Exactly solvable pieces for the spin-1 Heisenberg model on a bond-depleted simple cubic lattice, J = (1, 2/3, 1/3)

Spins 1 sit on an infinite simple cubic lattice with 1/4 of its bonds removed. Its 3D cell has eight sites (A1, A2, B1 to B6), and B1(0,0,1) is B1 shifted by (0,0,1) cells. Each cell's 18 bonds form three symmetry classes:
class 1, J₁ = 1: A1–B1, A1–B3, A1–B4, A2–B2, A2–B5, A2–B6 (making three-arm stars)
class 2, J₂ = 2/3: B1–B2, B1–B6, B2–B4, B3–B5, B3–B6, B4–B5 (making hexagons)
class 3, J₃ = 1/3: A1–B1(0,0,1), A1–B3(0,−1,0), A1–B4(−1,0,0), A2–B2(0,1,0), A2–B5(0,0,−1), A2–B6(1,0,0) (making three-arm stars)
H = Σ J Sᵢ·Sⱼ counts each bond once, with ħ = 1. Bound the ground-state energy per site, e.

Decimal bounds are rounded outwards (lower ones down, upper ones up). Gaps and percentages come from the printed numbers.

Let cₖ be the mean of ⟨S·S⟩ over class k. The classes have 3/4, 3/4 and 3/4 bonds per site, so e = (3/4)c₁ + (1/2)c₂ + (1/4)c₃. An operator inequality on a small piece, averaged over its symmetry copies, constrains c₁, c₂ and c₃ in any state. Minimizing e under such constraints gives a lower bound. A piece's sites are numbered as listed, and a sum of spins shares its letter with its quantum number.

Single bonds allow −2 ≤ c₁, c₂, c₃ ≤ 1, so e ≥ −3, with the optimum c = (−2, −2, −2).

Stars.
(a) On the three-arm star {B1, A1, B2, B6}, K = S₂+S₃+S₄ and T = S₁+K give S₁·K = (1/2)T(T+1) − (1/2)K(K+1) − 1, with minimum −4 at (K, T) = (3, 2) (next −3 at (2, 1), then −2 at (1, 0)). Its bonds 1–2 (class 1) and 1–3, 1–4 (class 2) give c₁ + 2c₂ ≥ −4, which the last optimum's −6 violates.
(b) On the four-arm star {A1, B1, B3, B4, B1(0,0,1)}, K = S₂+S₃+S₄+S₅ and T = S₁+K give S₁·K = (1/2)T(T+1) − (1/2)K(K+1) − 1, with minimum −5 at (K, T) = (4, 3) (next −4 at (3, 2), then −3 at (2, 1)). Its bonds 1–2, 1–3, 1–4 (class 1) and 1–5 (class 3) give 3c₁ + c₃ ≥ −5, which the last optimum's −8 violates.
(c) The four-arm star {B1, A1, B2, B6, A1(0,0,−1)} has the levels of (b). Its bonds 1–2 (class 1), 1–3, 1–4 (class 2) and 1–5 (class 3) give c₁ + 2c₂ + c₃ ≥ −5, which the last optimum's −8 violates.
By (a), (b) and (c), e = (1/6)(c₁ + 2c₂) + (1/6)(3c₁ + c₃) + (1/12)(c₁ + 2c₂ + c₃) ≥ −2/3 − 5/6 − 5/12 = −23/12, now at c = (−4/3, −4/3, −1).

Complete multipartite pieces.
(d) On the square {A1, B2, B1, B4} (opposite corners first), K = S₁+S₂, L = S₃+S₄ and T = K+L give K·L = (1/2)T(T+1) − (1/2)L(L+1) − (1/2)K(K+1), with minimum −6 at (K, L, T) = (2, 2, 0) (next −5 at (2, 2, 1)). Its bonds 1–3, 1–4 (class 1) and 2–3, 2–4 (class 2) give 2c₁ + 2c₂ ≥ −6, which the last optimum's −16/3 satisfies.
They gain nothing, as c = (−4/3, −4/3, −1) still satisfies the one inequality kept for these pieces.

Trial states give upper bounds.
Put A2, B1, B3 and B4 down and A1, B2, B5 and B6 up in every cell. Then 6 of 6, 6 of 6 and 6 of 6 bonds are antiparallel, so c = (−1, −1, −1) and e ≤ −3/2 = −1.5.
On each antiparallel bond of class 1 or 2, with i up and j down, now apply exp(−2iθ SˣᵢSʸⱼ), and write s = sin θ, u = cos θ. These gates commute, and a partner of spin S shortens a site's mean spin by u^(2S). Summing 2S over a site's partners gives m = 6. With g = uᵐ⁻¹, a gated bond's ⟨S·S⟩ is multiplied by gᵢgⱼ + s(gᵢ + gⱼ), and any other's by u^(2S) for each partner that its ends don't share:
  c₁ = −u¹⁰ − 2su⁵
  c₂ = −u¹⁰ − 2su⁵
  c₃ = −u¹²
At s = 0.15, c ≈ (−1.1759, −1.1759, −0.8724) and e ≤ −1.6879.

Each row keeps the pieces above it, except in the last column. Gaps run from the exact fractions above to the −1.6879 of the gated state, relative to its magnitude.
pieces added | inequalities kept for these pieces (the strongest for each left side) | e ≥ | gap | e ≥ from these and single bonds
single bonds | 6 | −3.0000 | 78% | −3.0000
stars | 14 | −1.9167 | 14% | −1.9167
complete multipartite pieces | 1 | −1.9167 | 14% | −2.5000
The last column also rests on:
  for complete multipartite pieces, e = (1/4)c₁ + (1/4)c₃ + (1/4)(2c₁ + 2c₂) ≥ −1/2 − 1/2 − 3/2 = −5/2
Of the inequalities kept in all rows together, eleven aren't printed above, as no bound in the table needs them.

So −1.9167 ≤ e ≤ −1.6879. The gated state leaves slack 0.4723 in (a), 0.5999 in (b) and 0.5999 in (c). Multiplied by 1/6, 1/6 and 1/12, that is 34%, 44% and 22% of the gap of 0.2288. With e ≤ −1.6879, the inequalities above force c₁ ≤ −0.875; −1.563 ≤ c₂ ≤ −0.875.

Varying J₃ alone also uses:
  3c₁ ≥ −4, from equal weights on the three-arm star {A1, B1, B3, B4}
  c₁ + 3c₃ ≥ −5, from equal weights on the four-arm star {A1, B1, B1(0,0,1), B3(0,−1,0), B4(−1,0,0)}
  3c₁ + 3c₃ ≥ −7, from equal weights on the six-arm star {A1, B1, B3, B4, B1(0,0,1), B3(0,−1,0), B4(−1,0,0)}
The bound is then a broken line:
J₃ | optimal c | e ≥
0 to 1 | (−4/3, −4/3, −1) | −5/3 − (3/4)J₃
1 to 2 | (−1, −4/3, −4/3) | −17/12 − J₃